⁹⁰Tc in the p1/2–g9/2 shell model with pairing and quadrupole forces

⁹⁰Tc is modelled as five protons and nine neutrons outside an inert ⁷⁶Sr core, in the finite basis of the orbits 1p1/2 and 0g9/2 at ε = 0 and 0.9 MeV. They interact only through isovector pairing of time-reversed states, with G = 0.25 MeV (so that a J = 0 pair in one orbit gains (j + ½)G), and the force −0.05 MeV·(r₁r₂/b²)² P₂(cos θ₁₂) between distinct nucleons, for oscillator orbitals of length b. Bound the ground-state energy E, the lowest of 10,842 levels.

After allowing for any numerical error, bounds are rounded outwards (lower ones down, upper ones up). Gaps come from the printed numbers, and each set of other percentages is rounded to sum to 100%.

Diagonal elements of the interaction V, in MeV:
p1/2–p1/2, J = 0, 1: −0.25, 0
p1/2–g9/2, J = 4, 5: 0, 0 (T = 0) and 0, 0 (T = 1)
g9/2–g9/2, J = 0…9: −1.62, −0.32, −0.24, −0.13, −0.01, 0.11, 0.18, 0.18, 0.07, −0.20
Between J = 0 pairs in p1/2, g9/2, V ≈ [−0.25, −0.56; −0.56, −1.62].

Average over all determinants of protons (p1/2)² (g9/2)³, neutrons (p1/2)² (g9/2)⁷. Pair counts times means of the unrounded V, isospin 0 then 1, are 3·0 + 3·(−0.25000) for p1/2–p1/2 and 11.55·(−0.03333) + 33.45·0.01296 for g9/2–g9/2, with a mean of 0 for the other 40 pairs. With Σε = 9, this centroid gives E ≤ 8.30.

H is the sum over 91 pairs of V + (ε₁ + ε₂)/13, whose lowest eigenvalues, with their (J, T), are at least −1.695 (0⁺, 1), −0.184 (1⁺, 0), −0.101 (2⁺, 1) and −0.062 (9⁺, 0). So E ≥ 91·(−1.695) ≥ −154.25. By Yang's bound one pair state holds at most 14·12/(2·24) = 7/2 pairs, so filling the multiplets gives E ≥ (21/2)·(−1.695) + (21/2)·(−0.184) + (105/2)·(−0.101) + (35/2)·(−0.062) ≥ −26.12.

Minimizing ⟨H⟩ over two-body density matrices that obey necessary conditions gives a lower bound. Coupled to good angular momentum, the matrix has 18 entries, with ⟨T²⟩ ≥ 6. D, Q and G require ⟨O†O⟩ ≥ 0 for O = aa, a†a† and a†a, and T1 and T2 require ⟨O†O + OO†⟩ ≥ 0 for a†a†a† and a†a†a, in blocks labelled by the rank, parity and isospin of O. Where a row's optimum clearly violates a block not yet imposed, one is named. The last row gives up isospin averaging, to fix exactly Z = 5 valence protons.
conditions | blocks, largest size | E ≥ | gap | violated eigenvalue | time
D | 14, 2 | −154.21 | 4257% | G(1⁺, 0): −7.3 | 10 ms
DQ | 28, 2 | −72.23 | 2059% | G(1⁺, 0): −3.7 | 20 ms
DG | 38, 2 | 0.21 | 117% | Q(1⁺, 0): −0.12 | 20 ms
DQG | 52, 2 | 0.42 | 111% | T2(3/2⁺, 1/2): −0.39 | 30 ms
+T1 | 93, 5 | 1.75 | 76% | T2(1/2⁻, 1/2): −0.13 | 70 ms
+T2 | 140, 16 | 2.96 | 43% | – | 0.1 s
+sharp Z | 156, 32 | 3.08 | 40% | – | 0.3 s
From above, Hartree–Fock (0.5 s) gives 6.44 and diagonalization in the better parity sector (5,372 states, 0.5 s) gives 4.57. So 3.08 ≤ E ≤ 4.57 MeV, with the lower bound from the +sharp Z row, whose own certificate isn't printed. Gaps to that upper bound are shares of 3.73 MeV, the trial state's gain below the centroid.

In the trial state, the DQG certificate's squares make up its gap of 4.15 MeV (T² 38%, G 35%, Q 27%). Of its 24 G blocks, these matter most. Listed, from unrounded values, are the lowest eigenvalue at the DQ optimum, the MeV lost if the block is dropped, its squares' value in the trial state, and the main transitions in its leading square.
block | eigenvalue | loss | value | transitions
(3⁺, 0) | −3.66 | 1.2 | 0.02 | 100% g9/2→g9/2
(7⁺, 0) | −3.66 | 0.96 | 0.04 | 100% g9/2→g9/2
(1⁺, 0) | −3.66 | 0.93 | 0 | 100% g9/2→g9/2
(5⁺, 0) | −3.66 | 0.64 | 0.02 | 100% g9/2→g9/2
(1⁺, 1) | −0.91 | 0.44 | 0.87 | 100% g9/2→g9/2
(5⁻, 0) | −2.49 | 0.41 | 0.01 | 93% g9/2→p1/2, 7% p1/2→g9/2
(4⁻, 0) | −2.49 | 0.32 | 0.01 | 93% g9/2→p1/2, 7% p1/2→g9/2
(9⁺, 0) | −3.66 | 0.24 | 0.01 | 100% g9/2→g9/2

The orbits' occupations (uncertified), and the number of pairs in the fullest J = 0 isotriplet, with I the total spin:
optimum | p1/2 | g9/2 | pairs | ⟨I²⟩
DQ | 3.14 | 10.86 | 45.39 | −1814.5
DQG | 3.47 | 10.53 | 3.86 | 0.0
+T1 | 3.24 | 10.76 | 3.99 | 0.0
+T2 | 3.53 | 10.47 | 3.64 | 1.5
Hartree–Fock | 4.00 | 10.00 | 3.00 | 48.2
diagonalization | 3.62 | 10.38 | 3.36 | 0.0

With ⟨H⟩ ≤ 4.57 added, the last rung proves that the lowest state has, on average, 1.92 to 4.00 nucleons in p1/2 and 9.99 to 12.08 in g9/2.